LiHe₄¹⁰⁺ as a bow tie, lowest π state: a lower bound from the local energy of a combination of Slater functions

An electron moves around these fixed nuclei, with positions (x, y, z) in bohr:
  1: charge 3 at (0, 0, 0)
  2: charge 2 at (1.04, 0.48, 0)
  3: charge 2 at (1.04, −0.48, 0)
  4: charge 2 at (−1.04, 0.48, 0)
  5: charge 2 at (−1.04, −0.48, 0)
E is the lowest level that is odd in z. In atomic units, without the constant repulsion between the nuclei, H = −∇²/2 + V, where V is the sum over the nuclei of −(charge)/(distance from the nucleus). The lowest such state is χ = z times a positive function, as it has no nodes beyond those that its symmetry forces. Since ∇²χ = 0, ∇²(χf) = χΔf, where Δf = ∇²f + 2∇χ·∇f/χ.
A variational calculation with many Gaussians gives E ≈ −6.618 (computed). The task is to prove a lower bound without a basis set.

Terms that are alike share a coefficient, and are written as sums:
  Σ is over all the nuclei
  Σ_A is over nucleus 1
  Σ_B is over nuclei 2, 3, 4 and 5
  Σ_K is over the pairs (2, 3) and (4, 5), 0.96 apart
  Σ_L is over the pairs (1, 2), (1, 3), (1, 4) and (1, 5), 1.1 apart
  Σ_T is over the triples (1, 2, 3) and (1, 4, 5)
Inside a sum, a, b and d are the electron's distances from the first, second and third nucleus. So |∇a| = 1 and Δa = 4/a, and c = ∇a·∇b is the cosine of the angle between the directions to the two nuclei. Also r² = x² + y² + z².

For a positive function P, which may have cusps but no kink across a surface, the local energy of φ = χP is
  W = Hφ/φ = V − ΔP/(2P).
For any state ψ of this symmetry, integration by parts gives ⟨ψ|H − W|ψ⟩ = ∫|∇ψ − ψ∇φ/φ|²/2 ≥ 0, so E ≥ inf W (Barta's inequality). If P is a linear combination of fixed functions, W ≥ a given bound is one linear constraint on the coefficients for each point, so the best bound comes from linear programs, and needs no integrals. Only a few constraints are active. Adding a multiple of f to P changes W at the rate ((V − W)f − Δf/2)/P. The sum of these rates, weighted by the active constraints' Lagrange multipliers, is the rate at which the best bound starts to change, so it gives the coefficient's sign. The exception is an f that outgrows P far away, as a negative coefficient would then make P negative. Limits are for ε → 0⁺. Where W diverges, the constraint is that its leading coefficient is not negative, and the rates are those of that coefficient. The rates use the printed coefficients. Multipliers and optimized values are only computed. The multipliers add up to 1, apart from those where W diverges, and negligible ones are left out. “Proved” means that P > 0 and W ≥ the bound were verified for all configurations by interval arithmetic on boxes, with 1/r as a coordinate far away, and with each pole bounded through its coefficient. Proved bounds are rounded down, and the gaps and their percentages come from the bounds and E as printed.

Far away, W tends to −k²/2 if P falls off as exp(−kr), so the bound can only approach E if k ≤ √(−2E) ≈ 3.64. Start with equal orbitals on all the nuclei, P = Σ(exp(−3.3a)). At a nucleus, W has a pole with coefficient 6.6/P minus the charge. For one nucleus of each kind:
  nucleus 1: P ≈ 1.091, coefficient 3.049
  nucleus 2: P ≈ 1.066, coefficient 4.191
No pole is negative, and E ≥ −8.7 is proved, which leaves a gap of 2.1 to the computed E. W is lowest at (0.6, 0, 0), 0.60 from nucleus 1, which is constraint (1).

Each new term comes from a scan of simple ones, with exponents and constants sized from the variational calculation. Every candidate in turn is added, with all the coefficients roughly optimized, and is set aside if that fails or makes them very large. One of the rest is picked by how close its bound comes to the computed E, with a penalty for a long formula. The other candidates shown are sampled afterwards, favouring those that gain, but leaving out any that beat it or nearly tie. Pairs of the candidates shown are tried too, though some may be skipped. A pair is kept only if it looks clearly better than those tried that include the term picked and have no tiny coefficient. The search also tries dropping a term that it added earlier. These tries are reported only when they are adopted.

Round 1. About 70 candidates are tried for a term βf, including these:
  f = Σ_K(exp(−3.3a − 1.65b) + exp(−1.65a − 3.3b)), Δf = Σ_K((−13.2/a − 6.6/b + 2.7225(5 + 4c)) exp(−3.3a − 1.65b) + (−6.6/a − 13.2/b + 2.7225(5 + 4c)) exp(−1.65a − 3.3b)).
  f = Σ_A(a exp(−10a)), Δf = Σ_A((4/a − 60 + 100a) exp(−10a)).
  f = Σ_L((b − a) exp(−3.3b)), Δf = Σ_L((−4/a + 4/b − 13.2(b − a)/b + 6.6(c − 1) + 10.89(b − a)) exp(−3.3b)).
  f = x² exp(−6√(1 + r²)), Δf = (2 + 36r²x²/(1 + r²) + 6r²x²/((1 + r²)√(1 + r²)) − 54x²/√(1 + r²)) exp(−6√(1 + r²)).
  f = Σ_T(exp(−1.1a − 1.1b − 1.1d)).
  f = Σ_L(exp(−3.3b)/(1 + a)), Δf = Σ_L((−13.2/(b(1 + a)) + 10.89/(1 + a) − 4/(a(1 + a)²) + 6.6c/(1 + a)² + 2/(1 + a)³) exp(−3.3b)).
With all the coefficients optimized again:
  f | rate at (1) | best β | bound
  Σ_K(exp(−3.3a − 1.65b) + exp(−1.65a − 3.3b)) | 0.83 | 0.61 | −8.46
  Σ_A(a exp(−10a)) | −0.041 | −5.8 | −8.38
  Σ_L((b − a) exp(−3.3b)) | 3.5 | 0.61 | −7.80
  x² exp(−6√(1 + r²)) | 0.0087 | 35 | −8.33
  Σ_T(exp(−1.1a − 1.1b − 1.1d)) | 1.7 | 13 | −7.96
  Σ_L(exp(−3.3b)/(1 + a)) | 1.0 | 0.61 | −8.35
Some of their pairs, including the one that looked best, as βf + γg:
  f | g | best β, γ | bound
  Σ_L((b − a) exp(−3.3b)) | Σ_L(exp(−3.3b)/(1 + a)) | 0.42, −0.68 | −7.60
  Σ_K(exp(−3.3a − 1.65b) + exp(−1.65a − 3.3b)) | Σ_A(a exp(−10a)) | 0.49, −5.6 | −8.24
  Σ_K(exp(−3.3a − 1.65b) + exp(−1.65a − 3.3b)) | Σ_L(exp(−3.3b)/(1 + a)) | −0.68, 0.92 | −8.28
  x² exp(−6√(1 + r²)) | Σ_T(exp(−1.1a − 1.1b − 1.1d)) | −1600, 25 | −7.36
Keep x² exp(−6√(1 + r²)) and Σ_T(exp(−1.1a − 1.1b − 1.1d)), so that P = Σ(exp(−3.3a)) + βx² exp(−6√(1 + r²)) + γ Σ_T(exp(−1.1a − 1.1b − 1.1d)).
With γ = 25 and β = −1600, E ≥ −7.38 is proved, which leaves a gap of 0.76.
At the optimum, the active constraints are:
  (1) (0, 1.2, 0), 1.2 from nucleus 1: multiplier 0.53
  (2) (0.36, 0, 0.57), 0.67 from nucleus 1: multiplier 0.45
  (3) (0, 0, 0.09), 0.090 from nucleus 1: multiplier 0.02

Round 2. About 70 candidates are tried for a term δf, including these:
  f = x² exp(−3.3√(2 + r²))/(2 + r²), Δf = (2/(2 + r²) − 29.7x²/((2 + r²)√(2 + r²)) − 18x²/(2 + r²)² + 10.89r²x²/(2 + r²)² + 16.5r²x²/((2 + r²)²√(2 + r²)) + 8r²x²/(2 + r²)³) exp(−3.3√(2 + r²)).
  f = Σ_L(exp(−3.3b)/(3 + a)), Δf = Σ_L((−13.2/(b(3 + a)) + 10.89/(3 + a) − 4/(a(3 + a)²) + 6.6c/(3 + a)² + 2/(3 + a)³) exp(−3.3b)).
  f = Σ_K(exp(−3a − 3b)), Δf = Σ_K((−12/a − 12/b + 18 + 18c) exp(−3a − 3b)).
  f = Σ_K((a − b)² exp(−1.65a − 1.65b)), Δf = Σ_K((8(a − b)/a − 6.6(a − b)²/a − 8(a − b)/b − 6.6(a − b)²/b + 4(1 − c) + 5.445(1 + c)(a − b)²) exp(−1.65a − 1.65b)).
  f = Σ_K(exp(−0.66a − 2.64b) + exp(−2.64a − 0.66b)), Δf = Σ_K((−2.64/a − 10.56/b + 0.4356(17 + 8c)) exp(−0.66a − 2.64b) + (−10.56/a − 2.64/b + 0.4356(17 + 8c)) exp(−2.64a − 0.66b)).
  f = Σ_K((a + b) exp(−1.65a − 1.65b)), Δf = Σ_K((4/a − 6.6(a + b)/a + 4/b − 6.6(a + b)/b − 6.6(1 + c) + 5.445(1 + c)(a + b)) exp(−1.65a − 1.65b)). It outgrows P far away, so δ ≥ 0.
  f = Σ_A(exp(−10a)), Δf = Σ_A((100 − 40/a) exp(−10a)).
With all the coefficients optimized again:
  f | rates at (1), (2), (3) | weighted sum | best δ | bound
  x² exp(−3.3√(2 + r²))/(2 + r²) | −0.0015, −0.000078, −0.0010 | −0.00085 | −260 | −7.22
  Σ_L(exp(−3.3b)/(3 + a)) | −0.016, −0.030, −0.17 | −0.025 | −3.5 | −7.30
  Σ_K(exp(−3a − 3b)) | −0.0027, −0.0083, −0.017 | −0.0055 | −12 | −7.30
  Σ_K((a − b)² exp(−1.65a − 1.65b)) | 0.000059, −0.020, −0.0071 | −0.0091 | −2.0 | −7.34
  Σ_K(exp(−0.66a − 2.64b) + exp(−2.64a − 0.66b)) | −0.056, −0.10, −0.65 | −0.088 | −2.7 | −7.15
  Σ_K((a + b) exp(−1.65a − 1.65b)) | −0.0082, −0.062, −0.72 | −0.047 | no gain (meaning under about 1% of what is left to gain)
  Σ_A(exp(−10a)) | −0.00048, −0.017, 13 | 0.25 | 1.4 | −7.33
Keep Σ_K(exp(−0.66a − 2.64b) + exp(−2.64a − 0.66b)), so that P = Σ(exp(−3.3a)) + βx² exp(−6√(1 + r²)) + γ Σ_T(exp(−1.1a − 1.1b − 1.1d)) + δ Σ_K(exp(−0.66a − 2.64b) + exp(−2.64a − 0.66b)).
With δ = −2.7, γ = 22 and β = −1600, E ≥ −7.16 is proved, which leaves a gap of 0.54.

Round 3. So far k = 3.3. Try other values in P = Σ(exp(−ka)) + βx² exp(−6√(1 + r²)) + γ Σ_T(exp(−ka/3 − kb/3 − kd/3)) + δ Σ_K(exp(−0.8ka − 0.2kb) + exp(−0.2ka − 0.8kb)), with k/3 rounded up to two digits, optimizing the coefficients for each:
  k = 2.6: −7.50
  k = 2.9: −7.26
  k = 3.1: −7.27
  k = 3.3: −7.15
  k = 3.4: −7.63
  k = 3.6: −7.63
So k stays at 3.3.

Round 4. About 70 candidates are tried for a term ηf, including these:
  f = exp(−6√(1 + r²)), Δf = (36r²/(1 + r²) + 6r²/((1 + r²)√(1 + r²)) − 30/√(1 + r²)) exp(−6√(1 + r²)).
  f = Σ_L(exp(−1.65a − 1.65b)/(a + b)), Δf = Σ_L((−6.6/(a(a + b)) − 6.6/(b(a + b)) + 5.445(1 + c)/(a + b) − 4/(a(a + b)²) − 4/(b(a + b)²) + 6.6(1 + c)/(a + b)² + 4(1 + c)/(a + b)³) exp(−1.65a − 1.65b)).
  f = exp(−3.3√(1 + r²)), Δf = (10.89r²/(1 + r²) + 3.3r²/((1 + r²)√(1 + r²)) − 16.5/√(1 + r²)) exp(−3.3√(1 + r²)).
  f = Σ_L(exp(−3.3a − 1.65b)), Δf = Σ_L((−13.2/a − 6.6/b + 2.7225(5 + 4c)) exp(−3.3a − 1.65b)).
  f = Σ_A(a exp(−6a)), Δf = Σ_A((4/a − 36 + 36a) exp(−6a)).
  f = Σ_A(a exp(−3.3a)), Δf = Σ_A((4/a − 19.8 + 10.89a) exp(−3.3a)). It outgrows P far away, so η ≥ 0.
With all the coefficients optimized again:
  f | best η | bound
  exp(−6√(1 + r²)) | −96 | −7.12
  Σ_L(exp(−1.65a − 1.65b)/(a + b)) | −0.38 | −7.14
  exp(−3.3√(1 + r²)) | 18 | −6.95
  Σ_L(exp(−3.3a − 1.65b)) | −0.87 | −7.12
  Σ_A(a exp(−6a)) | −5.0 | −7.10
  Σ_A(a exp(−3.3a)) | 1.2 | −7.09
Keep exp(−3.3√(1 + r²)), so that P = Σ(exp(−3.3a)) + βx² exp(−6√(1 + r²)) + γ Σ_T(exp(−1.1a − 1.1b − 1.1d)) + δ Σ_K(exp(−0.66a − 2.64b) + exp(−2.64a − 0.66b)) + η exp(−3.3√(1 + r²)).
With η = 18, δ = −0.9, γ = 5.2 and β = −150, E ≥ −6.96 is proved, which leaves a gap of 0.34.
At the optimum, the active constraints are:
  (1) (0.35, 0.71, 0), 0.73 from nucleus 2: multiplier 0.84
  (2) (0, 0.3, 0), 0.30 from nucleus 1: multiplier 0.08
  (3) (1.5, 0, 0), 0.66 from nuclei 2 and 3: multiplier 0.08

Round 5. The term x² exp(−6√(1 + r²)) now adds little, as the others alone can reach −6.95.
Drop it, so that P = Σ(exp(−3.3a)) + γ Σ_T(exp(−1.1a − 1.1b − 1.1d)) + δ Σ_K(exp(−0.66a − 2.64b) + exp(−2.64a − 0.66b)) + η exp(−3.3√(1 + r²)).
With η = 17, δ = −0.7 and γ = 3.4, E ≥ −6.96 is proved, which leaves a gap of 0.34.
At the optimum, the active constraints are:
  (1) (0.33, 0.66, 0), 0.73 from nucleus 2: multiplier 0.78
  (2) (0, 0.34, 0), 0.34 from nucleus 1: multiplier 0.14
  (3) (1.4, 0, 0), 0.60 from nuclei 2 and 3: multiplier 0.08

Round 6. About 70 candidates are tried for a term βf, including these:
  f = Σ_L((b − a) exp(−3.3b)).
  f = Σ_K(ab exp(−1.65a − 1.65b)), Δf = Σ_K((4a/b + 4b/a − 3.3a(3 + c) − 3.3b(3 + c) + 2c + 5.445ab(1 + c)) exp(−1.65a − 1.65b)). It outgrows P far away, so β ≥ 0.
  f = Σ_L(b² exp(−3.3a)), Δf = Σ_L((10 − 13.2b²/a + 10.89b² − 13.2bc) exp(−3.3a)). It outgrows P far away, so β ≥ 0.
  f = Σ_K(ab exp(−3a − 3b)), Δf = Σ_K((4a/b + 4b/a − 6a(3 + c) − 6b(3 + c) + 2c + 18ab(1 + c)) exp(−3a − 3b)).
  f = z² exp(−6√(1 + r²)), Δf = (6 + 36r²z²/(1 + r²) + 6r²z²/((1 + r²)√(1 + r²)) − 54z²/√(1 + r²)) exp(−6√(1 + r²)).
  f = Σ_K((a − b)² exp(−1.65a − 1.65b)).
  f = Σ_B(a² exp(−3.3a)), Δf = Σ_B((10 − 26.4a + 10.89a²) exp(−3.3a)). It outgrows P far away, so β ≥ 0.
With all the coefficients optimized again:
  f | rates at (1), (2), (3) | weighted sum | best β | bound
  Σ_L((b − a) exp(−3.3b)) | 0.55, 0.039, −1.8 | 0.29 | 0.51 | −6.87
  Σ_K(ab exp(−1.65a − 1.65b)) | −0.12, −0.29, −0.14 | −0.15 | no gain
  Σ_L(b² exp(−3.3a)) | −0.49, 5.1, −1.1 | 0.24 | 0.064 | −6.95
  Σ_K(ab exp(−3a − 3b)) | −0.0067, −0.016, 0.19 | 0.0077 | 4.7 | −6.94
  z² exp(−6√(1 + r²)) | −0.0028, −0.0043, −0.00028 | −0.0028 | −84 | −6.81
  Σ_K((a − b)² exp(−1.65a − 1.65b)) | 0.012, −0.032, −1.0 | −0.075 | −0.60 | −6.93
  Σ_B(a² exp(−3.3a)) | −0.26, −0.60, −0.27 | −0.31 | no gain
Keep z² exp(−6√(1 + r²)), so that P = Σ(exp(−3.3a)) + γ Σ_T(exp(−1.1a − 1.1b − 1.1d)) + δ Σ_K(exp(−0.66a − 2.64b) + exp(−2.64a − 0.66b)) + η exp(−3.3√(1 + r²)) + βz² exp(−6√(1 + r²)).
With β = −84, η = 19, δ = −0.69 and γ = 3.85, E ≥ −6.819 is proved, which leaves a gap of 0.20.
At the optimum, the active constraints are:
  (1) (0.76, 0, 0.85), 1.0 from nuclei 2 and 3: multiplier 0.4
  (2) (0.2, 1.3, 0), 1.2 from nucleus 2: multiplier 0.28
  (3) (0, 0, 0.8), 0.80 from nucleus 1: multiplier 0.14
  (4) (0, 0, 0.3), 0.30 from nucleus 1: multiplier 0.12
  (5) (1.6, 0, 0), 0.74 from nuclei 2 and 3: multiplier 0.06

Round 7. About 70 candidates are tried for a term ζf, including these:
  f = Σ_B(exp(−3.3a)/(1 + a)), Δf = Σ_B((−13.2/(a(1 + a)) + 10.89/(1 + a) − 4/(a(1 + a)²) + 6.6/(1 + a)² + 2/(1 + a)³) exp(−3.3a)).
  f = Σ_B(a² exp(−10a)), Δf = Σ_B((10 − 80a + 100a²) exp(−10a)).
  f = Σ_K(exp(−5a − 5b)), Δf = Σ_K((−20/a − 20/b + 50 + 50c) exp(−5a − 5b)).
  f = Σ_L(exp(−1.65a − 3.3b)), Δf = Σ_L((−6.6/a − 13.2/b + 2.7225(5 + 4c)) exp(−1.65a − 3.3b)).
  f = Σ_A(exp(−3.3a)/(1 + a)), Δf = Σ_A((−13.2/(a(1 + a)) + 10.89/(1 + a) − 4/(a(1 + a)²) + 6.6/(1 + a)² + 2/(1 + a)³) exp(−3.3a)).
  f = exp(−3.3√(2 + r²)), Δf = (10.89r²/(2 + r²) + 3.3r²/((2 + r²)√(2 + r²)) − 16.5/√(2 + r²)) exp(−3.3√(2 + r²)).
With all the coefficients optimized again:
  f | rates at (1), (2), (3), (4), (5) | weighted sum | best ζ | bound
  Σ_B(exp(−3.3a)/(1 + a)) | −0.20, −0.14, −0.15, −0.28, 0.37 | −0.15 | −0.52 | −6.745
  Σ_B(a² exp(−10a)) | −0.0046, −0.0015, −0.00037, −0.00086, −0.021 | −0.0037 | −11 | −6.800
  Σ_K(exp(−5a − 5b)) | −0.0027, −0.000037, −0.00011, −0.00036, −0.010 | −0.0017 | no gain
  Σ_L(exp(−1.65a − 3.3b)) | −0.063, −0.067, −0.082, −0.054, −0.11 | −0.069 | −0.38 | −6.794
  Σ_A(exp(−3.3a)/(1 + a)) | −0.084, −0.067, −0.050, 1.8, −0.036 | 0.15 | 0.68 | −6.770
  exp(−3.3√(2 + r²)) | 0.0028, 0.0098, 0.0082, −0.027, −0.0061 | 0.0014 | no gain
Keep Σ_B(exp(−3.3a)/(1 + a)), so that P = Σ(exp(−3.3a)) + γ Σ_T(exp(−1.1a − 1.1b − 1.1d)) + δ Σ_K(exp(−0.66a − 2.64b) + exp(−2.64a − 0.66b)) + η exp(−3.3√(1 + r²)) + βz² exp(−6√(1 + r²)) + ζ Σ_B(exp(−3.3a)/(1 + a)).
With ζ = −0.51, β = −90, η = 19.8, δ = −0.51 and γ = 3.5, E ≥ −6.749 is proved, which leaves a gap of 0.13.

In all, P = Σ(exp(−3.3a)) + 3.5 Σ_T(exp(−1.1a − 1.1b − 1.1d)) − 0.51 Σ_K(exp(−0.66a − 2.64b) + exp(−2.64a − 0.66b)) + 19.8 exp(−3.3√(1 + r²)) − 90z² exp(−6√(1 + r²)) − 0.51 Σ_B(exp(−3.3a)/(1 + a))
gives E ≥ −6.749. The gap is 2.0% of the binding energy, −E.